Is there a gap in a qutrit chain with the moves 01 ↔ 02, 10 ↔ 20 and 21 ↔ 22?

Each site of an infinite chain has the states |0⟩, |1⟩, |2⟩, and H = Σhᵢ, where hᵢ acts on 2 consecutive sites as P₁ + P₂ + P₃ + P₄, with orthogonal projectors on
P₁: 2|01⟩ − 3|02⟩
P₂: |10⟩ − |20⟩
P₃: 2|21⟩ − 3|22⟩
P₄: the span of |11⟩, |12⟩
Bound Δ, the infimum of the positive spectrum over all finite defects and domain walls between zero-energy states.

All bounds are rounded outwards (lower ones down, upper ones up). The percentage width comes from the printed bounds.

The moves conserve the count N(1) + N(2). Up to period 3, the repeating pattern on which no term acts is 0.

Upper bounds. H maps a finite defect in such patterns only to other shapes and positions of it, and any positive level among these is at least Δ. A search of hundreds of defects for low levels gave these examples:
- …000 11 000…, …000 21 000…, …000 12 000… and …000 22 000… form a closed class, which stays in place. On it 26H = [[47,−12,−13,0], [−12,39,0,−25], [−13,0,47,−12], [0,−25,−12,49]]. Here the lowest level is at most 0.4613, a root of 338x³ − 1690x² + 2275x − 723.
- …000 101 000…, …000 201 000…, …000 102 000… and …000 202 000… form a closed class, which stays in place. On it 26H = [[42,−25,−25,0], [−25,52,0,−25], [−25,0,52,−25], [0,−25,−25,62]]. Here the lowest level is (26 − 5√26)/13 ≤ 0.03884.
- …000 1 000… and …000 2 000… form a closed class, which stays in place. On it 26H = [[21,−25], [−25,31]]. Here the lowest level is (26 − 5√26)/26 ≤ 0.0194194.

On 3 sites, h₁+h₂ splits the strings on which it acts into connected classes:
001 002 (and 1 more with this spectrum): [[4,−6], [−6,9]]/13, eigenvalues 0, 1
010 020 (and 1 more with this spectrum): [[21,−25], [−25,31]]/26, characteristic polynomial 26x² − 52x + 1, eigenvalues (26 − 5√26)/26, (26 + 5√26)/26
011 012 021 022 (and 1 more with this spectrum): [[17,0,−6,0], [0,17,0,−6], [−6,0,13,−6], [0,−6,−6,18]]/13, characteristic polynomial (x − 1)(x − 2)(13x² − 26x + 9), eigenvalues (13 − 2√13)/13, 1, (13 + 2√13)/13, 2
101 102 201 202: [[21,−12,−13,0], [−12,31,0,−13], [−13,0,21,−12], [0,−13,−12,31]]/26, eigenvalues 0, 1 (×2), 2
110 120 (and 1 more with this spectrum): [[3,−1], [−1,3]]/2, eigenvalues 1, 2
111 (and 1 more with this spectrum): 2

A short certificate, checked exactly, is M = {h₁,h₂} + ΣᵢΣ_P aᵢ(P) Pᵢ ≥ 0, where h = ΣP:
projector | a₁, a₂ | 1 − Σa
P₁ | 0.981, 0.001 | 0.018
P₂ | 0.001, 0.981 | 0.018
P₃ | 1.4, −0.418 | 0.018
P₄ | 0.3, 0.682 | 0.018
The anticommutators have total weight 1 at distance 1, as in H², and farther terms commute and have products ≥ 0. So the translates of M add up to at most H² − 0.018H, and Δ ≥ 0.018. On each class of connected states on which a term acts, M is
001 002 (and 1 more with this spectrum): [[4,−6], [−6,9]]/13000, eigenvalues 0, 1/1000
010 020: eigenvalues 8.14×10⁻⁶, 3.89
011 012 021 022: eigenvalues 0.116, 0.246, 2.16, 3.00
101 102 201 202: eigenvalues 0, 1/1000 (×2), 2.00
110 120: [[3581,−2981], [−2981,3581]]/2000, eigenvalues 3/10, 3.28
111 (and 1 more with this spectrum): 1491/500
121 122: [[5114,−4746], [−4746,9069]]/6500, eigenvalues 3/10, 941/500
210 220: eigenvalues 0.00368, 4.30
211 212 221 222: eigenvalues 0.178, 0.259, 2.52, 3.40

Lower bounds. Let εₘ be the least nonzero level of m consecutive terms with open ends. Terms more than 1 apart commute, so their products are ≥ 0, and ‖h‖ ≤ 1. Squaring the block and adding its translates, as Knabe did, then gives Δ ≥ (mεₘ − 1)/(m − 1), which no length below makes positive. More flexibly, a semidefinite program makes Σᵢⱼhᵢhⱼ/(m − |i − j|) − γΣhᵢ/m + Y⊗1 − 1⊗Y ≥ 0 on the block, where Y acts on the excited states of m − 1 terms, within each class of strings that they connect. Over all translates Y cancels and only distant products are missing, so H² ≥ γH and Δ ≥ γ.
m | largest matrix | εₘ ≥ | in the class of | unknowns in Y | γ | seconds
2 | 4 | 0.0194 | 010 | 5 | 0.0194193 | 0.03
3 | 8 | 0.0194 | 0010 | – | not run | 0.01
4 | 16 | 0.0194 | 00010 | – | not run | 0.03
5 | 32 | 0.0194 | 000010 | – | not run | 0.08
6 | 64 | 0.0194 | 0000010 | – | not run | 0.2
7 | 128 | 0.0194 | 00000010 | – | not run | 0.5

What mattered at m = 2. Each version of that inequality is limited by a worst block state (uncertified), whose products at distance 0, 1, … add up to about the best γ, in units of its energy.
version | % of its energy in the leading parts of h | products by distance | γ
Y = 0 | P₂: 50, P₁: 25, P₃: 25 | 1.000, −1.961 | none
full | P₁: 50, P₂: 50 | 1.0000, −0.9806 | 0.0194193

So 0.0194193 ≤ Δ ≤ 0.0194194, a width of under 0.001% of the upper bound.